The 1sσ level of MgH¹²⁺ at R = 0.8 bohr

An electron in ℝ³ has H = −½Δ − 12/r_A − 1/r_B in atomic units, with A and B fixed 0.8 apart. In ξ = (r_A+r_B)/0.8 and η = (r_B−r_A)/0.8, 1sσ has axial angular momentum m = 0, no node in ξ and no node in η. We enclose the 1sσ eigenvalue E.

Bounds are rounded outwards (lower ones down, upper ones up). Gaps and percentages come from the printed numbers, unless stated otherwise.

At R = 0 the level is the 1s state of charge 13, at −169/2. At large R, 1sσ becomes A's n = 1 parabolic state with n₁ = 0, n₂ = 0, at −72. The multipole series −72 − 1/R estimates −73.25000, without proof.

With E = −(25/8)p², 2r_Ar_B(H−E) splits into
X = −∂(ξ²−1)∂ + p²(ξ²−1) − 10.4ξ on ξ > 1 and Y = −∂(1−η²)∂ + p²(1−η²) − 8.8η on |η| < 1.
Let α be X's lowest eigenvalue, and β Y's lowest. Both grow with p, and they cancel at the p of 1sσ. So any p and λ with α ≥ λ ≥ −β prove E ≥ −(25/8)p², and the reverse inequalities prove the reverse.

For a lower bound take p = 4.85 and λ = −0.79, and put ν = 10.4/2p = 104/97 and x = 9.7(ξ−1). Expand in Laguerre functions, f = e^(−x/2) Σ cₖLₖ(x). X is the diagonal 19.4(k+1/2) − ν(ν−1) − 10.4, plus D†D with D = x d/dx + x/2 − 7/97. D†D is a sum of squares that link neighbouring k. Dropping the squares that reach k ≥ 2 can only lower X + 0.79. It leaves a diagonal tail ≥ 38.8 and this form, exact in the proof and rounded here:
0.01263c₀² + 19.41c₁² + (0.07216c₀ + c₁)².
Gaussian elimination, here and below on the exact form, gives the pivots 0.0178 (c₀), 20.1 (c₁). Each negative one counts an eigenvalue under λ, and with no negative pivot, α ≥ −0.79.

On series Σ (2l+1)uₗPₗ(η) of Legendre polynomials, Y − 0.79 has the form Σ [(2l+1)(l²+l−9.59)uₗ² + 8.8(l+1)(uₗ−uₗ₊₁)² + 23.5225(l+1)(l+2)(uₗ−uₗ₊₂)²/(2l+3)]. Dropping the squares that reach l ≥ 8 leaves a tail ≥ 62.41 and this symmetric 8×8 band matrix:
l | diagonal | to l+1 | to l+2 | pivot
0 | 14.89 | −8.8 | −15.68 | 14.9
1 | 31.86 | −17.6 | −28.23 | 26.7
2 | 82.06 | −26.4 | −40.32 | 38.5
3 | 159.0 | −35.2 | −52.27 | 50.9
4 | 277.4 | −44 | −64.15 | 66.1
5 | 449.6 | −52.8 | −76.00 | 103
6 | 599.9 | −61.6 | – | 194
7 | 833.7 | – | – | 569
With no negative pivot, β ≥ 0.79 and E ≥ −(25/8)(4.85)² ≥ −73.51.

For an upper bound keep every square, but set the coefficients with k ≥ 2 or l ≥ 8 to zero, which can only raise α and β. At p = 4.83, λ = −0.8 and ν = 520/483, X + 0.8 gives
−0.02247c₀² + 19.30c₁² + (0.07660c₀ + c₁)² + (−0.9234c₁)²,
which is about −0.017 at (c₀, c₁) = (1, 0), so α < −0.8. Y − 0.8 gives Σ [(2l+1)(l²+l−9.6)uₗ² + 8.8(l+1)(uₗ−uₗ₊₁)² + 23.3289(l+1)(l+2)(uₗ−uₗ₊₂)²/(2l+3)], which is about −200 at (u₀, u₁, u₂, u₃, u₄, u₅, u₆, u₇) = (50, 40, 25, 13, 6, 2, 1, 0). So β < 0.8 and E < −72.90.

Keeping N Laguerre and L Legendre terms, and tuning p, gives these bounds on E. The spreads are the distances between the two bounds on α, and on β, at the true p.
N | L | α spread | β spread | lower | upper | gap/(−E) | time
0 | 0 | – | – | −281 | none | – | 5 ms
2 | 2 | 1×10⁻⁵ | 15 | −236 | −43 | 263% | 6 ms
2 | 4 | 1×10⁻⁵ | 4 | −121 | −68 | 72% | 8 ms
2 | 6 | 1×10⁻⁵ | 0.3 | −75.5 | −73.0 | 3.4% | 7 ms
2 | 8 | 1×10⁻⁵ | 0.005 | −73.288 | −73.247 | 0.056% | 8 ms
2 | 10 | 1×10⁻⁵ | 4×10⁻⁵ | −73.25062 | −73.25025 | 0.00051% | 6 ms
3 | 12 | 8×10⁻⁸ | 1×10⁻⁷ | −73.2502777 | −73.2502762 | 2.0×10⁻⁶% | 6 ms
The first row, with no squares, solves 2p + 5.2/p − 27.04/p² = 19.2. With long cuts but one whole group of squares omitted, the bound is −181 without p²(1−η²) (147% too low), −80.5 without 8.8(1−η) (9.9% too low) and −73.290 without D†D (0.054% too low).

Uncertified, the eigenfunctions of X and Y for 1sσ have ⟨ξ⟩ = 1.104, ⟨ξ²⟩ = 1.230, ⟨η⟩ = 0.896 and ⟨η²⟩ = 0.813. So ⟨1/r_A⟩ = (5/2)(1.104 + 0.896)/(1.230 − 0.813) = 12.0, ⟨1/r_B⟩ = (5/2)(1.104 − 0.896)/(1.230 − 0.813) = 1.25. Their unrounded values give ⟨−½Δ⟩ = 72.0 and, by the virial theorem, dE/dR = 1.6.

Changing the number of η nodes from 0, cuts that reach a gap of 0.01% before rounding give:
level | ξ, η nodes | p | N | L | E
1sσ | 0, 0 | 4.8 | 2 | 9 | [−73.254, −73.250]
2pσ | 0, 1 | 2.5 | 2 | 8 | [−19.744, −19.742]
3dσ | 0, 2 | 1.8 | 3 | 8 | [−10.100, −10.099]
4fσ | 0, 3 | 1.3 | 4 | 8 | [−5.4528, −5.4525]
5gσ | 0, 4 | 1.0 | 5 | 9 | [−3.4125, −3.4124]